Magnetization curves of an Ising model on the breathing kagome lattice, with J₁, J₂, J₃ and J₄

The infinite breathing kagome lattice has sites (0,0), (2,0), (0,2), repeated with periods (5,0) and (0,5), with metric R² = x² + xy + y². Each site has a spin σ = ±1, and H = Σ J σᵢσⱼ, counting each pair once, with couplings labelled by symmetry class.

class | R² | example | pairs per site
1 | 4 | (0,0) to (2,0) | 1
2 | 9 | (−3,0) to (0,0) | 1
3 | 19 | (−3,0) to (0,2) | 2
4 | 25 | (0,0) to (5,0) | 2

Bound the least energy per site E₀ at each magnetization M from 0 to 1, for (J₁, J₂, J₃, J₄) = (−20, 17, 11, −15), (10, 2, −4, 7), (8, −3, 1, 2), (4, 1, 1, 1) and (20, 4, 3, 20).

With spatial averages M = ⟨σ⟩ and C = ⟨σᵢσⱼ⟩, the energy per site is E = J₁C₁ + J₂C₂ + 2J₃C₃ + 2J₄C₄. An inequality that holds in every state of a small cluster can be averaged over all the cluster's symmetry images. That makes it a linear constraint on these moments in any configuration, periodic or not. Below, a, b, c, … are the values on a cluster's sites, in order, and brackets give the classes of their pairs. Coexisting domains of two structures attain the chord between their points (M, E). Kanamori's method proves a chord to be E₀ by writing E minus the chord as a sum of nonnegative terms.

For (−20, 17, 11, −15), E = −20C₁ + 17C₂ + 22C₃ − 30C₄. A search of periodic cells suggests these structures, with moments (M, C₁, C₂, C₃, C₄):
I: σ = +1 only where x + y ≡ 0 mod 5 (3-site cell); (−1/3, −1/3, −1/3, −1/3, 1); E = −109/3
II: σ = −1 only where x ≡ 2 mod 5 (3-site cell); (1/3, −1/3, −1/3, −1/3, 1); E = −109/3
III: σ = +1 everywhere; (1, 1, 1, 1, 1); E = −11

On the triangle a (0,0), b (5,0), c (0,2) [ac in class 1; bc in 3; ab in 4], ⟨(b+c−a)²⟩ = 3 − 2C₁ + 2C₃ − 2C₄ ≥ 1, as the sum is odd, so L₁ = 1 − C₁ + C₃ − C₄ ≥ 0.
On the equilateral triangle a (0,−3), b (−3,0), c (0,0) [all pairs in class 2], (a+b+c)² ≥ 1 gives L₂ = 1 + 3C₂ ≥ 0.
On (0,0), (2,0), (0,2) [all pairs in class 1], (a+b+c)² ≥ 1 gives L₃ = 1 + 3C₁ ≥ 0.
Chord I–II is exact, as E + 109/3 = 22L₁ + (17/3)L₂ + (2/3)L₃ + 8(1 − C₄) ≥ 0.
On (−3,0), (0,0) [in class 2], L₄ = ⟨(1−a)(1−b)⟩ = 1 − 2M + C₂ ≥ 0.
On (0,0), (2,0) [in class 1], L₅ = ⟨(1−a)(1−b)⟩ = 1 − 2M + C₁ ≥ 0.
Chord II–III is exact, as E − (38M − 49) = 22L₁ + 17L₄ + 2L₅ + 8(1 − C₄) ≥ 0.

So in a field, with energy E − hM, M = 1/3 for 0 < h < 38 and M = 1 for h > 38. A linear program at fixed M also bounds E₀, starting from the range that the one-site moment leaves each term alone (Fréchet's inequalities). The table gives its bound at the M of II as larger clusters are admitted, and the gap there, relative to the 316/9 by which II beats a random arrangement with the same M, which has E = −11/9.

M | 1/3 | gap
each term alone (Fréchet) | −63 | 76%
plus L on ≤ 3 sites | −109/3 | 0

For (10, 2, −4, 7), E = 10C₁ + 2C₂ − 8C₃ + 14C₄. The candidates are:
IV: σ = +1 only where x − y ≡ 0, 7, 8 mod 15 (9-site cell); (−1/3, −1/3, −1/3, 1, −1/3); E = −50/3
V: σ = −1 only where x − y ≡ 0, 7, 8 mod 15 (9-site cell); (1/3, −1/3, −1/3, 1, −1/3); E = −50/3
III: M = 1, E = 18

On (0,−3), (−5,0), (0,0) [ac in 2; ab in 3; bc in 4], (b+c−a)² ≥ 1 gives L₆ = 1 − C₂ − C₃ + C₄ ≥ 0.
On (−3,0), (0,0), (2,0) [bc in 1; ab in 2; ac in 4], (a+b+c)² ≥ 1 gives L₇ = 1 + C₁ + C₂ + C₄ ≥ 0.
Chord IV–V is exact, as E + 50/3 = (4/3)L₂ + (4/3)L₃ + 8L₆ + 6L₇ ≥ 0.
On (0,0), (5,0) [in class 4], L₈ = ⟨(1−a)(1−b)⟩ = 1 − 2M + C₄ ≥ 0.
Chord V–III is exact, as E − (52M − 34) = 2L₄ + 10L₅ + 14L₈ + 8(1 − C₃) ≥ 0.
So M = 1/3 for 0 < h < 52 and M = 1 for h > 52.

For (8, −3, 1, 2), E = 8C₁ − 3C₂ + 2C₃ + 4C₄. The candidates are:
VI: σ = +1 only where x − y ≡ 0 mod 3 (9-site cell); (−1/3, −1/3, 1, −1/3, −1/3); E = −23/3
VII: σ = −1 only where x − y ≡ 0 mod 3 (9-site cell); (1/3, −1/3, 1, −1/3, −1/3); E = −23/3
III: M = 1, E = 11

On the sites of L₁, (a+b+c)² ≥ 1 gives L₉ = 1 + C₁ + C₃ + C₄ ≥ 0.
Chord VI–VII is exact, as E + 23/3 = (5/3)L₃ + L₆ + 3L₉ + 2(1 − C₂) ≥ 0.
On (−3,0), (0,2) [in class 3], L₁₀ = ⟨(1−a)(1−b)⟩ = 1 − 2M + C₃ ≥ 0.
Chord VII–III is exact, as E − (28M − 17) = 8L₅ + 4L₈ + 2L₁₀ + 3(1 − C₂) ≥ 0.
So M = 1/3 for 0 < h < 28 and M = 1 for h > 28.

For (4, 1, 1, 1), E = 4C₁ + C₂ + 2C₃ + 2C₄. The candidates are:
VIII: σ = +1 only at (−3,−5), (0,−5), (5,−5), (7,−5), (0,0), (7,0), (−5,2), (0,2), (5,2), (−5,5), (7,5), (0,7), with periods (15,0), (0,15) (27-site cell); (−1/9, −1/3, 1/9, −1/3, −1/3); E = −23/9
IX: σ = −1 only at (−3,−5), (0,−5), (5,−5), (7,−5), (0,0), (7,0), (−5,2), (0,2), (5,2), (−5,5), (7,5), (0,7), with periods (15,0), (0,15) (27-site cell); (1/9, −1/3, 1/9, −1/3, −1/3); E = −23/9
VII: M = 1/3, E = −5/3
X: σ = −1 only where 2x − y ≡ 0, 3, 14, 19, 20, 28 mod 35 (21-site cell); (3/7, −1/7, 3/7, −1/7, −1/7); E = −5/7
XI: σ = −1 only at (0,−13), (5,−5), (−3,0), (0,0), (7,0), (7,5), (−5,7), (0,7), (0,10), with periods (10,10), (−10,20) (36-site cell); (1/2, 0, 1/3, 0, 0); E = 1/3
XII: σ = −1 only at (−3,−5), (5,−5), (0,0), (5,2), (−5,5), with periods (15,0), (0,15) (27-site cell); (17/27, 7/27, 7/27, 7/27, 7/27); E = 7/3
III: M = 1, E = 9

On a (0,−3), b (−3,0), c (0,0), d (2,0), e (0,2) [cd, ce, de in 1; ab, ac, bc in 2; ad, be in 3; ae, bd in 4], ⟨(a+b+c+d+e)²⟩ = 5 + 6C₁ + 6C₂ + 4C₃ + 4C₄ ≥ 1, so L₁₁ = 2 + 3C₁ + 3C₂ + 2C₃ + 2C₄ ≥ 0.
Chord VIII–IX is exact, as E + 23/9 = (5/9)L₃ + (4/3)L₉ + (1/3)L₁₁ ≥ 0.
On a (0,−3), b (−3,0), c (2,0), d (0,2) [cd in 1; ab in 2; ac, bd in 3; ad, bc in 4], ⟨(a+b+c+d−1)²⟩ = 5 − 8M + 2C₁ + 2C₂ + 4C₃ + 4C₄ ≥ 1, so L₁₂ = 2 − 4M + C₁ + C₂ + 2C₃ + 2C₄ ≥ 0.
Chord IX–VII is exact, as E − (4M − 3) = L₃ + L₁₂ ≥ 0.
Chord VII–X is exact, as E − (10M − 5) = 3L₅ + L₁₂ ≥ 0.
On the sites of L₁₁, ⟨(a+b+c+d+e−2)²⟩ = 9 − 20M + 6C₁ + 6C₂ + 4C₃ + 4C₄ ≥ 1, so L₁₃ = 4 − 10M + 3C₁ + 3C₂ + 2C₃ + 2C₄ ≥ 0.
Chord X–XI is exact, as E − ((44/3)M − 7) = 3L₅ + (4/3)L₈ + (4/3)L₁₀ + (1/3)L₁₃ ≥ 0.
On a cluster of 11 sites, optimized weights (not listed), checked on all 2¹¹ states, give L₁₄ = 31 − 72M + 15C₁ + 15C₂ + 12C₃ + 15C₄ ≥ 0.
Chord XI–XII is not proved: E − ((108/7)M − 363/49) = (4/49)L₄ + (151/49)L₅ + (53/49)L₈ + (62/49)L₁₀ + (3/49)L₁₄ ≥ 0 falls 4/147 short, at moments (13/21, 5/21, 5/21, 5/21, 5/21) for which no structure was found.
Chord XII–III is exact, as E − (18M − 9) = L₄ + 4L₅ + 2L₈ + 2L₁₀ ≥ 0.
So M = 1/9 for 0 < h < 4, M = 1/3 for 4 < h < 10, M = 3/7 for 10 < h < 44/3 and M = 1 for h > 18. This leaves out the structures next to an unproved chord. At M = 1/9 the linear program's bound, with Fréchet's inequalities always kept, drops from −23/9 to −89/27 without L₃. No other single L matters there.

For (20, 4, 3, 20), E = 20C₁ + 4C₂ + 6C₃ + 40C₄. The candidates are:
XIII: σ = −1 only at (0,0), (2,0), (0,2), (5,2), (2,5), (5,5), with periods (10,0), (0,10) (12-site cell); (0, 0, 0, 0, −1); E = −40
XIV: σ = −1 only at (0,0), (0,2), (5,2), (2,5), (5,5), with periods (10,0), (0,10) (12-site cell); (1/6, −1/3, 1/3, 0, −2/3); E = −32
VII: M = 1/3, E = −18
X: M = 3/7, E = −54/7
XI: M = 1/2, E = 4/3
XII: M = 17/27, E = 490/27
III: M = 1, E = 70

On a (5,−3), b (0,0), c (2,0), d (5,0), e (0,2), f (5,2), g (0,5), add these lines, whose means follow the arrows:
  −(a + b + e + g) → −4M
  bc + be + df → 3C₁
  eg − ac → 0, in class 2
  cg − (cf + fg) → −C₃
  2bg + ae + af + bd → 5C₄
Over 2⁷ states the least sum is −5, so L₁₅ = 5 − 4M + 3C₁ − C₃ + 5C₄ ≥ 0.
Chord XIII–XIV is exact, as E − (48M − 40) = 7L₈ + (5/2)L₉ + 4L₁₂ + (9/2)L₁₅ ≥ 0.
On a (−3,0), b (0,0), c (2,0), d (0,2) [bc, bd, cd in 1; ab in 2; ad in 3; ac in 4], ⟨(a+b+c+d−1)²⟩ = 5 − 8M + 6C₁ + 2C₂ + 2C₃ + 2C₄ ≥ 1, so L₁₆ = 2 − 4M + 3C₁ + C₂ + C₃ + C₄ ≥ 0.
Chord XIV–VII is exact, as E − (84M − 46) = 4L₃ + 34L₈ + 2L₁₂ + 2L₁₆ ≥ 0.
Chord VII–X is exact, as E − (108M − 54) = 12L₅ + 34L₈ + 2L₁₂ + 2L₁₆ ≥ 0.
Chord X–XI is exact, as E − ((380/3)M − 62) = 16L₅ + (112/3)L₈ + (10/3)L₁₀ + (4/3)L₁₃ ≥ 0.
Chord XI–XII is not proved: E − ((908/7)M − 3118/49) = (16/49)L₄ + (800/49)L₅ + (1780/49)L₈ + (150/49)L₁₀ + (12/49)L₁₄ ≥ 0 falls 16/147 short, at moments (13/21, 5/21, 5/21, 5/21, 5/21) for which no structure was found.
Chord XII–III is exact, as E − (140M − 70) = 4L₄ + 20L₅ + 40L₈ + 6L₁₀ ≥ 0.
So M = 0 for 0 < h < 48, M = 1/6 for 48 < h < 84, M = 1/3 for 84 < h < 108, M = 3/7 for 108 < h < 380/3 and M = 1 for h > 140. This leaves out the structures next to an unproved chord.

The searches whose results were kept took 0.9 s.